Testing the textbook uncertainty estimate for a three-term power-law potential in three dimensions

(a) A particle in three dimensions has H = −∇² + V with V = r/2 − 10/r + 6/r² (ħ²/2m = 1). E₀ is its lowest energy with angular momentum ℓ = 2. The kinetic energy here is at least (49/4)/⟨r²⟩. Let C be the minimum over s > 0 of F = 49/(4s²) + V(s). Prove or refute the claim E₀ ≥ C.
(b) As in (a), with V = r − 10/r + 6/r².
(c) As in (a), with V = 9r − 10/r + 6/r².

Bounds, including those on C, are rounded outwards (lower ones down, upper ones up). Gaps and percentages come from the rounded numbers as printed.

(a) Writing ψ = r²Yf(r), with Y a spherical harmonic, makes f a radial function in 7 dimensions, with ∇²f = f″ + 6f′/r and weight r⁶.

Jensen's inequality would settle it if V were convex in r², but r/2 and −10/r are concave in it. Here F = s/2 − 10/s + 73/(4s²), and
  s²(F − 1/8) = s³/2 − s²/8 − 10s + 73/4 = (s − 8/3)²(s/2 + 61/24) + 19/108 ≥ 0
while F(5/2) = 5/4 − 4 + 73/25 = 17/100 = 0.17. So C is at most that, and at least 1/8 = 0.125.

Take f = φ = r² e^(−2r), so that f′/φ = 2/r − 2. Averaging over the normalized φ², ⟨rⁿ⁺¹⟩/⟨rⁿ⟩ = (n + 11)/4, so ⟨1/r²⟩ = 8/45, ⟨1/r⟩ = 2/5 and ⟨r⟩ = 11/4. Then
  kinetic = ⟨4 − 8/r + 4/r²⟩ = 4 − 16/5 + 32/45 = 68/45
  potential = ⟨r/2 − 10/r + 6/r²⟩ = 11/8 − 4 + 16/15 = −187/120
and E₀ ≤ 68/45 − 187/120 = −17/360 < −0.047. That is less than C, so the claim is false.

A valid lower bound. For real W(r), integrating ‖f′ + Wf‖² by parts gives H = A†A + U, with A = d/dr + W and U = V + div W − W², where div W = W′ + 6W/r (it is enough to treat f that vanish near r = 0). As A†A ≥ 0, E₀ ≥ inf U, and a number lies under U if the difference can be written with no negative term. With W = b + a/r, U = r/2 − b² + (−2ab + 6b − 10)/r + (−a² + 5a + 6)/r², and inf U is largest near a = −1.00 and b = 1.63. For W = 5/3 − 1/r,
  div W = 10/r − 5/r² and W² = 25/9 − 10/(3r) + 1/r²
  U = r/2 − 25/9 + 10/(3r)
  r(U + 1/5) = r²/2 − 116r/45 + 10/3 = (1/2)(r − 116/45)² + 22/2025 ≥ 0
so E₀ ≥ −1/5 = −0.2.

So −0.200 ≤ E₀ ≤ −0.047, a gap of 4.3% of the height above the bottom of the well (3.53). Numerically (uncertified) E₀ ≈ −0.0536. On the same scale the lower bound misses it by 4.1%, and the upper by 0.19%. C ≈ 0.1496 lies above the numerical E₀ by 5.8% of that scale.

(b) Jensen's inequality would settle it if V were convex in r², but r and −10/r are concave in it. Here F = s − 10/s + 73/(4s²), and
  s²(F − 11/8) = s³ − 11s²/8 − 10s + 73/4 = (s − 5/2)²(s + 1/2) + (25/8)(s − 11/5)² ≥ 0
while F(5/2) = 5/2 − 4 + 73/25 = 71/50 = 1.42. So C is at most that, and at least 11/8 = 1.375.

Take f = φ = r^(5/2) e^(−5r/2), so that f′/φ = 5/(2r) − 5/2. Averaging over the normalized φ², ⟨rⁿ⁺¹⟩/⟨rⁿ⟩ = (n + 12)/5, so ⟨1/r²⟩ = 5/22, ⟨1/r⟩ = 5/11 and ⟨r⟩ = 12/5. Then
  kinetic = ⟨25/4 − 25/(2r) + 25/(4r²)⟩ = 25/4 − 125/22 + 125/88 = 175/88
  potential = ⟨r − 10/r + 6/r²⟩ = 12/5 − 50/11 + 15/11 = −43/55
and E₀ ≤ 175/88 − 43/55 = 531/440 < 1.207. That is less than C, so the claim is false.

A valid lower bound. With W = b + a/r, U = r − b² + (−2ab + 6b − 10)/r + (−a² + 5a + 6)/r², and inf U is largest near a = −1.00 and b = 1.84. For W = 7/4 − 1/r,
  div W = 21/(2r) − 5/r² and W² = 49/16 − 7/(2r) + 1/r²
  U = r − 49/16 + 4/r
  r(U − 15/16) = r² − 4r + 4 = (r − 2)² ≥ 0
so E₀ ≥ 15/16 > 0.937.

So 0.937 ≤ E₀ ≤ 1.207, a gap of 6.4% of the height above the bottom of the well (4.23). Numerically (uncertified) E₀ ≈ 1.1951. On the same scale the lower bound misses it by 6.1%, and the upper by 0.28%. C ≈ 1.3993 lies above the numerical E₀ by 4.8% of that scale.

(c) Jensen's inequality would settle it if V were convex in r², but 9r and −10/r are concave in it. Here F = 9s − 10/s + 73/(4s²), and
  s²(F − 221/15) = 9s³ − 221s²/15 − 10s + 73/4 = 9s(s − 4/3)² + (139/15)(s − 195/139)² + 7/556 ≥ 0
while F(4/3) = 12 − 15/2 + 657/64 = 945/64 < 14.766. So C is at most that, and at least 221/15 > 14.733.

Take f = φ = r² e^(−4r), so that f′/φ = 2/r − 4. Averaging over the normalized φ², ⟨rⁿ⁺¹⟩/⟨rⁿ⟩ = (n + 11)/8, so ⟨1/r²⟩ = 32/45, ⟨1/r⟩ = 4/5 and ⟨r⟩ = 11/8. Then
  kinetic = ⟨16 − 16/r + 4/r²⟩ = 16 − 64/5 + 128/45 = 272/45
  potential = ⟨9r − 10/r + 6/r²⟩ = 99/8 − 8 + 64/15 = 1037/120
and E₀ ≤ 272/45 + 1037/120 = 5287/360 < 14.687. That is less than C, so the claim is false.

A valid lower bound. With W = b + a/r, U = 9r − b² + (−2ab + 6b − 10)/r + (−a² + 5a + 6)/r², and inf U is largest near a = −1.00 and b = 3.11. For W = 3 − 1/r,
  div W = 18/r − 5/r² and W² = 9 − 6/r + 1/r²
  U = 9r − 9 + 14/r
  r(U − 67/5) = 9r² − 112r/5 + 14 = 9(r − 56/45)² + 14/225 ≥ 0
so E₀ ≥ 67/5 = 13.4.

So 13.400 ≤ E₀ ≤ 14.687, a gap of 12% of the height above the bottom of the well (10.6). Numerically (uncertified) E₀ ≈ 14.6276. On the same scale the lower bound misses it by 12%, and the upper by 0.56%. C ≈ 14.7538 lies above the numerical E₀ by 1.2% of that scale.